Ternary alloy on the pyrochlore lattice: how to share the energy among clusters

The infinite pyrochlore lattice has sites (0,0,0), (1,1,0), (1,0,1), (0,1,1), repeated with periods (2,2,0), (2,0,2) and (0,2,2), with metric R² = x² + y² + z². Each site holds an atom X, Y or Z. An X or Y has the energy −μ, and a pair of them has V, labelled by its symmetry class and species. Z has no energy.

class | R² | example | pairs per site
1 | 2 | (0,0,0) to (1,1,0) | 3

Bound the ground-state energy per site, E₀, for (V₁_XX, V₁_YY, V₁_XY, μ_X, μ_Y) = (5, 1, 1, 8, 3), (4, 4, −1, 6, 9) and (3, 2, 3, 5, 2).

With θ and P the fractions of sites and of ordered pairs that hold those species, the energy per site is E = 3V₁_XX P₁_XX + 3V₁_YY P₁_YY + 6V₁_XY P₁_XY − μ_X θ_X − μ_Y θ_Y. If a cluster's energy ε averages to E over its symmetry images, then E₀ ≥ min ε. Equal shares divide each coefficient by the number of such terms in the cluster. Optimized shares, from a linear program, move weight between terms that are congruent under the lattice's symmetries. Consistent marginals also allow differences of congruent products that are not in H, which average to zero too. Every bound is checked exactly on all states. The clusters need not be nested, and a site's letter also stands for its value.

sites | cluster | terms in θ_X, θ_Y, P₁_XX, P₁_YY, P₁_XY | states up to symmetry
4 | a (0,0,0), b (1,1,0), c (1,0,1), d (0,1,1) | 4, 4, 6, 6, 12 | 15
6 | a (2,1,−1), b (1,2,−1), c (0,0,0), d (2,2,0), e (1,0,1), f (0,1,1) | 6, 6, 6, 6, 12 | 92
7 | a (2,1,−1), b (1,2,−1), c (0,0,0), d (1,1,0), e (2,2,0), f (1,0,1), g (0,1,1) | 7, 7, 12, 12, 24 | 276
8 | a (3,−1,0), b (4,0,0), c (1,1,0), d (2,2,0), e (2,−1,1), f (1,0,1), g (4,1,1), k (3,2,1) | 8, 8, 8, 8, 16 | 873

The 4-site cluster can be checked by hand. The table below lists its states up to symmetry, with their sums of the terms in θ_X, θ_Y, P₁_XX, P₁_YY, P₁_XY, and their energies.
For (5, 1, 1, 8, 3), equal shares for (θ_X, θ_Y, P₁_XX, P₁_YY, P₁_XY) are (−2, −3/4, 5/2, 1/2, 1/2), which gives ε₁ ≥ −9/4.
For (4, 4, −1, 6, 9), equal shares are (−3/2, −9/4, 2, 2, −1/2), which gives ε₂ ≥ −11/2.
For (3, 2, 3, 5, 2), equal shares are (−5/4, −1/2, 3/2, 1, 3/2), which gives ε₃ ≥ −5/4.

abcd | sums of its terms | 4ε₁ | 4ε₂ | 4ε₃
ZZZZ | 0, 0, 0, 0, 0 | 0 | 0 | 0
ZZZX | 1, 0, 0, 0, 0 | −8 | −6 | −5
ZZZY | 0, 1, 0, 0, 0 | −3 | −9 | −2
ZZXX | 2, 0, 1, 0, 0 | −6 | −4 | −4
ZZXY | 1, 1, 0, 0, 1 | −9 | −17 | −1
ZZYY | 0, 2, 0, 1, 0 | −4 | −10 | 0
ZXXX | 3, 0, 3, 0, 0 | 6 | 6 | 3
ZXXY | 2, 1, 1, 0, 2 | −5 | −17 | 6
ZXYY | 1, 2, 0, 1, 2 | −8 | −20 | 7
ZYYY | 0, 3, 0, 3, 0 | −3 | −3 | 6
XXXX | 4, 0, 6, 0, 0 | 28 | 24 | 16
XXXY | 3, 1, 3, 0, 3 | 9 | −9 | 19
XXYY | 2, 2, 1, 1, 4 | −2 | −22 | 20
XYYY | 1, 3, 0, 3, 3 | −5 | −15 | 19
YYYY | 0, 4, 0, 6, 0 | 0 | 12 | 16

For (5, 1, 1, 8, 3), take species Y at (0,1,1); species X at (1,1,0); otherwise species Z, with periods (2,2,0), (2,0,2), (0,2,2) (4-site cell). Its moments (θ_X, θ_Y, P₁_XX, P₁_YY, P₁_XY) are (1/4, 1/4, 0, 0, 1/12), so E₀ ≤ −9/4. The table gives a lowest state of each cluster under equal shares, and its lower bounds. Gaps, in brackets, are relative to the ordering energy (a uniformly random configuration’s energy minus this one’s), −1 + 9/4 = 5/4. An entry “same” repeats the bound to its left.

sites | lowest state | equal | optimized | marginals
4 | ZZXY | −9/4 | same | same
6 | ZZZXZX | −8/3 (33%) | same | same
7 | ZXZZYXY | −37/14 (31%) | −9/4 | same
8 | ZXXZXZZX | −4 (140%) | same | −10/3 (87%)

So E₀ = −9/4. On 7 sites equal shares pick ZXZZYXY, which, averaged over the cluster's symmetries, gives ⟨dˣ⟩ = 0 but ⟨aˣ⟩ = 1/3 (aˣ is 1 if a holds X, and otherwise 0), although these are congruent. On 8 sites optimized shares still allow ZXXZXZZX, which gives ⟨aˣkˣ⟩ = 0 but ⟨aˣdˣ⟩ = 1/2.

For (4, 4, −1, 6, 9), take species Y where z ≡ 0 mod 2; otherwise species X (4-site cell). Its moments are (1/2, 1/2, 1/6, 1/6, 1/3), so E₀ ≤ −11/2. Gaps, in brackets, are relative to the ordering energy, −3 + 11/2 = 5/2.

sites | lowest state | equal | optimized | marginals
4 | XXYY | −11/2 | same | same
6 | ZXZYXY | −6 (20%) | same | same
7 | XYXZYYY | −41/7 (14%) | −11/2 | same
8 | XYYXYXXY | −21/2 (200%) | same | −117/14 (114%)

So E₀ = −11/2. On 7 sites equal shares pick XYXZYYY, which gives ⟨dʸ⟩ = 0 but ⟨aʸ⟩ = 2/3. On 8 sites optimized shares still allow XYYXYXXY, which gives ⟨aʸeˣkˣ⟩ = 1/2 but ⟨aʸdˣeˣ⟩ = 0.

For (3, 2, 3, 5, 2), take species X where x − y + z ≡ 2 mod 4; otherwise species Z (4-site cell). Its moments are (1/4, 0, 0, 0, 0), so E₀ ≤ −5/4. Gaps, in brackets, are relative to the ordering energy, 4/3 + 5/4 = 31/12.

sites | lowest state | equal | optimized | marginals
4 | ZZZX | −5/4 | same | same
6 | ZZZXZX | −5/3 (16%) | same | same
7 | ZZZZXZX | −10/7 (6.9%) | −5/4 | same
8 | ZXXZXZZX | −5/2 (48%) | same | −25/12 (32%)

So E₀ = −5/4.

The linear programs for the two largest clusters took 0.1 s on 7 sites and 0.2 s on 8 sites.